Completing the square for H₅⁴⁺ as a piece of the body-centred cubic lattice

Nuclei 1–5, each of charge 1, are fixed at (0,0,1), (1,1,0), (2,2,1), (3,3,2) and (4,4,1), in units of 1.5/√3. An electron in ℝ³, at distances r₁, …, r₅ from them, has H = −½Δ − 1/r₁ − … − 1/r₅ in atomic units. We bound its ground energy E from below by an inequality that holds point by point.

Bounds are rounded outwards (lower ones down, upper ones up). Gaps, and the percentages of them closed, come from the printed numbers.

For any real vector field F, ‖∇ψ + Fψ‖² ≥ 0 shows that E is at least the infimum of W = V + ½div F − ½|F|², V being H's potential. With unit vectors uᵢ pointing away from the nuclei, div uᵢ = 2/rᵢ. So F = u₁ + u₂ + u₃ + u₄ + u₅ cancels V exactly, but reaches |F| = 5 far away and proves only E ≥ −12.5.

The point group C₂h makes the sites within {1,5} and {2,4} equivalent. The distances are
site | to 1 | to 2 | to 3 | to 4 | to 5
1 | 0 | 1.5 | 2.45 | 3.77 | 4.90
2 | 1.5 | 0 | 1.5 | 3 | 3.77
3 | 2.45 | 1.5 | 0 | 1.5 | 2.45

Keep those cusps but let F = Σ fᵢuᵢ weaken with tᵢ = rᵢ/(rᵢ + 2). Then V + ½div F = Σ [(fᵢ − Zᵢ)/rᵢ + ½uᵢ·∇fᵢ], Zᵢ being the charges. Tuning the coefficients, and then searching among round ones nearby, gives
f₁ = 1 − 2.5t₁ − 4t₁² + 0.5t₁t₂ + t₁t₃ + 0.5t₁t₅,
f₂ = 1 − 2t₂ − 2t₂² + t₂t₁ + t₂t₃ + t₂t₄ + 0.5t₂t₅,
f₃ = 1 − 1.5t₃ + 0.5t₃² + 2t₃(t₁+t₅) + 2t₃(t₂+t₄),
and the others by symmetry. Far away every t is 1, so Σ fᵢ = 2×(−3.5) + 2×0.5 + 8 = 2 and W = −2. At some nearer points, in floating point, with W from the two rounded columns before it:
point | all tᵢ | all fᵢ | V + ½div F | ½F² | W
midway 1–2 | 0.27 0.27 0.49 0.62 0.68 | 0.28 0.78 2.19 −0.04 −1.94 | −2.285 | 0.161 | −2.446
midway 2–3 | 0.49 0.27 0.27 0.53 0.61 | −0.81 0.74 1.66 0.12 −1.52 | −2.316 | 0.030 | −2.346
midway 1–3 | 0.38 0.30 0.38 0.57 0.65 | −0.20 0.71 1.94 0.09 −1.74 | −2.367 | 0.349 | −2.716
midway 1–4 | 0.49 0.42 0.27 0.49 0.61 | −0.78 0.46 1.72 0.31 −1.53 | −2.060 | 0.721 | −2.781
2 beyond 1, seen from the centroid | 0.50 0.63 0.69 0.74 0.78 | −0.55 0.42 3.85 0.15 −2.33 | −0.982 | 1.162 | −2.144
At a nucleus W stays finite, but can depend on the direction of approach: −2.43 ± 0.25 at 1, −2.67 ± 0.15 at 2 and −2.59 at 3. The lowest value that a search finds is −2.836, at the distances 1.5, 0.80, 1.6, 3.0, 3.9 from the nuclei. Points prove nothing between them, so interval arithmetic covers space, up to symmetry, with about 100000 boxes, and proves W ≥ −2.84 in all of them and beyond. Hence E ≥ −2.84.

W is concave in the coefficients, so tuning them is a convex problem. The proved floors below come from unrounded coefficients, tuned with a penalty on their size and a margin far away to spare boxes; the last column is the optimum without those, on sample points and uncertified. If ten million boxes give no proof, the penalty is raised, and the table counts only the last try. Gaps are measured from the top of −2.6708 ≤ E ≤ −2.6669, which 14 Sturmian shells give in 1.8 s.
terms in fᵢ | coefficients | E ≥ | gap/(−E) | boxes | time | optimum
tᵢ | 3 | −3.73 | 40% | 4000 | 0.3 s | −3.71
up to tᵢ² | 6 | −3.21 | 20% | 60000 | 0.6 s | −3.20
up to tᵢ⁴ | 12 | −3.01 | 13% | 400000 | 1.5 s | −2.97
up to tᵢ², tᵢtⱼ | 16 | −2.755 | 3.3% | 1000000 | 8.3 s | −2.742
up to tᵢ³, tᵢtⱼ | 19 | −2.719 | 2.0% | 3000000 | 18 s | −2.712
up to tᵢ⁴, tᵢtⱼ, tᵢ²tⱼ, tᵢtⱼ² | 42 | −2.715 | 1.8% | 1000000 | 8.6 s | −2.682

From the optimum −3.20, two more powers of tᵢ close 43% of the gap, and the products tᵢtⱼ instead close 86%. Leaving out one product and its symmetric partners lowers the optimum −2.742 to −2.787 for t₂t₃ (1.5 apart) and −2.769 for t₂t₄ (3 apart), but widens the fourth row's optimal gap by under a fifth for t₁t₂ (1.5 apart), t₁t₃ (2.45 apart), t₁t₄ (3.77 apart) or t₁t₅ (4.90 apart).